Three-spin clusters in a Heisenberg magnet on a graph of six sites and nine bonds

Site i has spin sᵢ and spin vector Sᵢ (ħ = 1). Enclose the lowest eigenvalue E₀ of
  (a) H = S₁·S₂ + 3S₁·S₃ + 2S₂·S₄ + 3S₂·S₅ + 2S₃·S₄ + 3S₃·S₅ + 3S₃·S₆ + S₄·S₅ + 3S₅·S₆, with all spins 1/2
  (b) H = 2S₁·S₂ + 2S₁·S₃ + S₂·S₄ + 2S₂·S₅ + 2S₃·S₄ + 2S₃·S₅ + 2S₃·S₆ + 2S₄·S₅ + S₅·S₆, with all spins 1/2
  (c) H = S₁·S₂ + S₁·S₃ + 4S₂·S₄ + 4S₂·S₅ + S₃·S₄ + 4S₃·S₅ + S₃·S₆ + 6S₄·S₅ + S₅·S₆, with all spins 1/2

Bounds are rounded outwards (lower ones down, upper ones up). Percentages come from the rounded numbers as printed.

(a) Giving each term its own lowest eigenvalue, E₀ ≥ −63/4. On the doublets of three spins ½, the swaps 2Sᵢ·Sⱼ + ½ act as reflections in mirrors 60° apart. So a cluster with couplings u, v, w has the levels −(u + v + w)/4 ± R/2, with R² = u² + v² + w² − uv − uw − vw, and a quartet at (u + v + w)/4. Split H into these parts:
  (1/2)S₁·S₂ + (2/3)S₁·S₃ has R² = 1/4 + 4/9 − 1/3 = 13/36, minimum −7/24 − √13/12
  (1/2)S₁·S₂ + (2/3)S₂·S₅ has R² = 13/36, minimum −7/24 − √13/12
  (7/3)S₁·S₃ + 2S₃·S₄ has R² = 49/9 + 4 − 14/3 = 43/9, minimum −13/12 − √43/6
  2S₂·S₄ + (7/3)S₂·S₅ + S₄·S₅ has R² = 4 + 49/9 + 1 − 14/3 − 2 − 7/3 = 13/9, minimum −4/3 − √13/6
  3S₃·S₅ + 3S₃·S₆ + 3S₅·S₆ has R² = 9 + 9 + 9 − 9 − 9 − 9 = 0, minimum −9/4
The shared terms add up: 1/2 + 1/2 = 1 for S₁·S₂; 2/3 + 7/3 = 3 for S₁·S₃, S₂·S₅. So E₀ ≥ −21/4 − √13/3 − √43/6 ≥ −7.5448.

For an upper bound, take a + 2b + c, where a = (1,2)(3,4)(5,6), b = (1,3)(2,4)(5,6), c = (1,3)(2,5)(4,6) are products of singlets (↑↓ − ↓↑)/√2. Between two of them, Sᵢ·Sⱼ is −3/4 or 3/4 times the overlap if their bonds link i to j in an odd or even number of steps, and otherwise 0. So
  ⟨a|H|a⟩ = (3/4)(−1 − 2 − 3) = −9/2
  ⟨a|b⟩ = 1/2, ⟨a|H|b⟩ = (3/8)(−1 − 3 − 2 − 2 − 3) = −33/8
  ⟨a|c⟩ = 1/4, ⟨a|H|c⟩ = (3/16)(−1 − 3 − 2 − 3 − 2 − 3 + 3 + 1 − 3) = −39/16
  ⟨b|H|b⟩ = (3/4)(−3 − 2 − 3) = −6
  ⟨b|c⟩ = 1/2, ⟨b|H|c⟩ = (3/8)(−3 − 2 − 3 + 1 − 3) = −15/4
  ⟨c|H|c⟩ = (3/4)(−3 − 3) = −9/2
and ⟨H⟩ = [−9/2 + 4·(−33/8) + 2·(−39/16) + 4·(−6) + 4·(−15/4) − 9/2]/[1 + 4·(1/2) + 2·(1/4) + 4 + 4·(1/2) + 1] = −185/28 ≤ −6.6071.

Hence −7.5448 ≤ E₀ ≤ −6.6071, a gap of 14% of the trial energy's depth below the spectrum's mean (at 0). Numerically (uncertified) E₀ ≈ −6.6480, so the lower bound has 96% of the slack.

(b) Term by term, E₀ ≥ −12. Split H into these parts:
  S₁·S₂ + S₁·S₃ has R² = 1 + 1 − 1 = 1, minimum −1
  S₁·S₂ + S₂·S₅ has R² = 1, minimum −1
  (1/2)S₁·S₃ + (1/2)S₃·S₄ has R² = 1/4 + 1/4 − 1/4 = 1/4, minimum −1/2
  (1/2)S₁·S₃ + (1/2)S₃·S₆ has R² = 1/4, minimum −1/2
  S₂·S₄ + S₂·S₅ + S₄·S₅ has R² = 1 + 1 + 1 − 1 − 1 − 1 = 0, minimum −3/4
  S₃·S₄ + S₃·S₅ + S₄·S₅ has R² = 0, minimum −3/4
  (1/2)S₃·S₄ + (1/2)S₃·S₆ has R² = 1/4, minimum −1/2
  S₃·S₅ + S₃·S₆ + S₅·S₆ has R² = 0, minimum −3/4
Here 1 + 1 = 2 for S₁·S₂, S₂·S₅, S₄·S₅, S₃·S₅; 1 + 1/2 + 1/2 = 2 for S₁·S₃; 1/2 + 1 + 1/2 = 2 for S₃·S₄; 1/2 + 1/2 + 1 = 2 for S₃·S₆. So E₀ ≥ −23/4 = −5.75.

For an upper bound, take 5a + 2b − c, where a = (1,2)(3,6)(4,5), b = (1,6)(2,4)(3,5), c = (1,5)(2,6)(3,4). So
  ⟨a|H|a⟩ = (3/4)(−2 − 2 − 2) = −9/2
  ⟨a|b⟩ = −1/4, ⟨a|H|b⟩ = (−3/16)(−2 + 2 − 1 + 2 + 2 − 2 − 2 − 2 + 1) = 3/8
  ⟨a|c⟩ = −1/4, ⟨a|H|c⟩ = (−3/16)(−2 − 2 − 1 + 2 − 2 + 2 − 2 − 2 − 1) = 3/2
  ⟨b|H|b⟩ = (3/4)(−1 − 2) = −9/4
  ⟨b|c⟩ = 1/4, ⟨b|H|c⟩ = (3/16)(2 + 2 − 1 − 2 − 2 − 2 − 2 + 2 + 1) = −3/8
  ⟨c|H|c⟩ = (3/4)(−2) = −3/2
and ⟨H⟩ = [25·(−9/2) + 20·(3/8) − 10·(3/2) + 4·(−9/4) − 4·(−3/8) − 3/2]/[25 + 20·(−1/4) − 10·(−1/4) + 4 − 4·(1/4) + 1] = −258/53 ≤ −4.8679.

Hence −5.75 ≤ E₀ ≤ −4.8679, a gap of 18% of the trial energy's depth below the spectrum's mean (at 0). Numerically E₀ ≈ −4.8758, so the lower bound has over 99% of the slack.

(c) Term by term, E₀ ≥ −69/4. Split H into these parts:
  S₁·S₂ + (2/3)S₁·S₃ has R² = 1 + 4/9 − 2/3 = 7/9, minimum −5/12 − √7/6
  (1/3)S₁·S₃ + (1/2)S₃·S₅ has R² = 1/9 + 1/4 − 1/6 = 7/36, minimum −5/24 − √7/12
  4S₂·S₄ + 4S₂·S₅ + 4S₄·S₅ has R² = 16 + 16 + 16 − 16 − 16 − 16 = 0, minimum −3
  S₃·S₄ + (5/2)S₃·S₅ + 2S₄·S₅ has R² = 1 + 25/4 + 4 − 5/2 − 2 − 5 = 7/4, minimum −11/8 − √7/4
  S₃·S₅ + S₃·S₆ + S₅·S₆ has R² = 0, minimum −3/4
Here 2/3 + 1/3 = 1 for S₁·S₃; 1/2 + 5/2 + 1 = 4 for S₃·S₅; 4 + 2 = 6 for S₄·S₅. So E₀ ≥ −23/4 − √7/2 ≥ −7.0729.

For an upper bound, take 4a + b − c, where a = (1,2)(3,6)(4,5), b = (1,2)(3,5)(4,6), c = (1,6)(2,5)(3,4). So
  ⟨a|H|a⟩ = (3/4)(−1 − 1 − 6) = −6
  ⟨a|b⟩ = 1/2, ⟨a|H|b⟩ = (3/8)(−1 + 1 − 4 − 1 − 6 + 1) = −15/4
  ⟨a|c⟩ = 1/4, ⟨a|H|c⟩ = (3/16)(−1 + 1 + 4 − 4 − 1 + 4 − 1 − 6 − 1) = −15/16
  ⟨b|H|b⟩ = (3/4)(−1 − 4) = −15/4
  ⟨b|c⟩ = −1/4, ⟨b|H|c⟩ = (−3/16)(−1 − 1 − 4 − 4 − 1 − 4 + 1 + 6 − 1) = 27/16
  ⟨c|H|c⟩ = (3/4)(−4 − 1) = −15/4
and ⟨H⟩ = [16·(−6) + 8·(−15/4) − 8·(−15/16) − 15/4 − 2·(27/16) − 15/4]/[16 + 8·(1/2) − 8·(1/4) + 1 − 2·(−1/4) + 1] = −1035/164 ≤ −6.3109.

Hence −7.0729 ≤ E₀ ≤ −6.3109, a gap of 12% of the trial energy's depth below the spectrum's mean (at 0). Numerically E₀ ≈ −6.3600, so the lower bound has 94% of the slack.